Is there a gap in a qubit chain with the move 001 ↔ 011?

Each site of an infinite chain has the states |0⟩, |1⟩, and H = Σhᵢ, where hᵢ acts on 3 consecutive sites as P₁, the projector on
P₁: |001⟩ − 2|011⟩
Bound Δ, the infimum of the positive spectrum over all finite defects and domain walls between zero-energy states.

All bounds are rounded outwards (lower ones down, upper ones up). The percentage after “at least” comes from the printed bounds, and is rounded down.

Up to period 3, the repeating patterns on which no term acts are 0, 1 and 01.

Upper bounds. H maps a finite defect in such patterns only to other shapes and positions of it, and any positive level among these is at least Δ (z is the Bloch phase per step, tried at ±1). A search of hundreds of defects for low levels gave these examples:
- …111 001 000… and …111 011 000… form a closed class, which stays in place. On it 5H = [[1,−2], [−2,4]]. Here there is 1 zero mode, and the next level is 1.
- …111 0001 000…, …111 0011 000… and …111 0111 000… form a closed class, which stays in place. On it 5H = [[1,−2,0], [−2,5,−2], [0,−2,4]]. Here there is 1 zero mode, and the next level is 3/5.
- …000 111… only hops, in steps of 1. On it 5H = 5 − 2z − 2z⁻¹. At z = 1 this is 1/5.

On 4 sites, h₁+h₂ splits the strings on which it acts into connected classes:
0001 0011 0111: [[1,−2,0], [−2,5,−2], [0,−2,4]]/5, eigenvalues 0, 3/5, 7/5
0010 0110 (and 1 more with this spectrum): [[1,−2], [−2,4]]/5, eigenvalues 0, 1

On 5 sites, h₁+h₂+h₃ has these classes:
00001 00011 00111 01111: [[1,−2,0,0], [−2,5,−2,0], [0,−2,5,−2], [0,0,−2,4]]/5, characteristic polynomial x(x − 1)(25x² − 50x + 17), eigenvalues 0, (5 − 2√2)/5, 1, (5 + 2√2)/5
00010 00110 01110 (and 1 more with this spectrum): [[1,−2,0], [−2,5,−2], [0,−2,4]]/5, eigenvalues 0, 3/5, 7/5
00100 01100 (and 4 more with this spectrum): [[1,−2], [−2,4]]/5, eigenvalues 0, 1

On 6 sites, h₁+h₂+h₃+h₄ has these lowest classes:
000001 000011 000111 001111 011111: [[1,−2,0,0,0], [−2,5,−2,0,0], [0,−2,5,−2,0], [0,0,−2,5,−2], [0,0,0,−2,4]]/5, characteristic polynomial x(25x² − 40x + 11)(25x² − 60x + 31), eigenvalues 0, (4 − √5)/5, (6 − √5)/5, (4 + √5)/5, (6 + √5)/5
000010 000110 001110 011110 (and 1 more with this spectrum): [[1,−2,0,0], [−2,5,−2,0], [0,−2,5,−2], [0,0,−2,4]]/5, characteristic polynomial x(x − 1)(25x² − 50x + 17), eigenvalues 0, (5 − 2√2)/5, 1, (5 + 2√2)/5
000100 001100 011100 (and 4 more with this spectrum): [[1,−2,0], [−2,5,−2], [0,−2,4]]/5, eigenvalues 0, 3/5, 7/5
001000 011000 (and 7 more with this spectrum): [[1,−2], [−2,4]]/5, eigenvalues 0, 1

Lower bounds. Let εₘ be the least nonzero level of m consecutive terms with open ends. Terms more than 2 apart commute, so their products are ≥ 0, and ‖h‖ ≤ 1. Squaring the block and adding its translates, as Knabe did, then gives Δ ≥ (mεₘ − 2²)/(m − 2), which no length below makes positive. A semidefinite program also finds a γ for which H² − γH splits into positive m-term pieces and positive distant products, so Δ ≥ γ.
m | largest matrix | εₘ ≥ | in the class of | unknowns in the program | γ | seconds
3 | 4 | 0.4343 | 00001 | 5 | 0.199999 | 0.04
4 | 5 | 0.3527 | 000001 | – | not run | 0.01
5 | 6 | 0.3071 | 0000001 | – | not run | 0.02
6 | 9 | 0.2792 | 00000001 | – | not run | 0.04
7 | 12 | 0.2608 | 000000001 | – | not run | 0.07
8 | 16 | 0.2482 | 0000000001 | – | not run | 0.1
9 | 20 | 0.2391 | 00000000001 | – | not run | 0.2

A short certificate, checked exactly, is M = (1/2){h₁,h₂} + (1/2){h₂,h₃} + {h₁,h₃} + (1/5)h₁ + (2/5)h₂ + (1/5)h₃ ≥ 0, with h² = h. The anticommutators have total weight 1 at each distance up to 2, as in H², and farther terms commute and have products ≥ 0. So the translates of M add up to at most H² − (1/5)H, and Δ ≥ 1/5. On each class of connected states on which a term acts, M is
00001 00011 00111 01111: [[1,−3,2,0], [−3,10,−9,2], [2,−9,13,−6], [0,2,−6,4]]/25, eigenvalues 0 (×2), 1/5, 23/25
00010 00110 01110 (and 1 more with this spectrum): [[2,−5,2], [−5,13,−6], [2,−6,4]]/25, characteristic polynomial x(625x² − 475x + 21), eigenvalues 0, (19 − √277)/50, (19 + √277)/50
00100 01100 (and 3 more with this spectrum): [[1,−2], [−2,4]]/25, eigenvalues 0, 1/5
10010 10110: [[2,−4], [−4,8]]/25, eigenvalues 0, 2/5

The certificate meets the last defect's level, so Δ = 1/5 exactly. The level ε₉ exceeds Δ by at least 19%.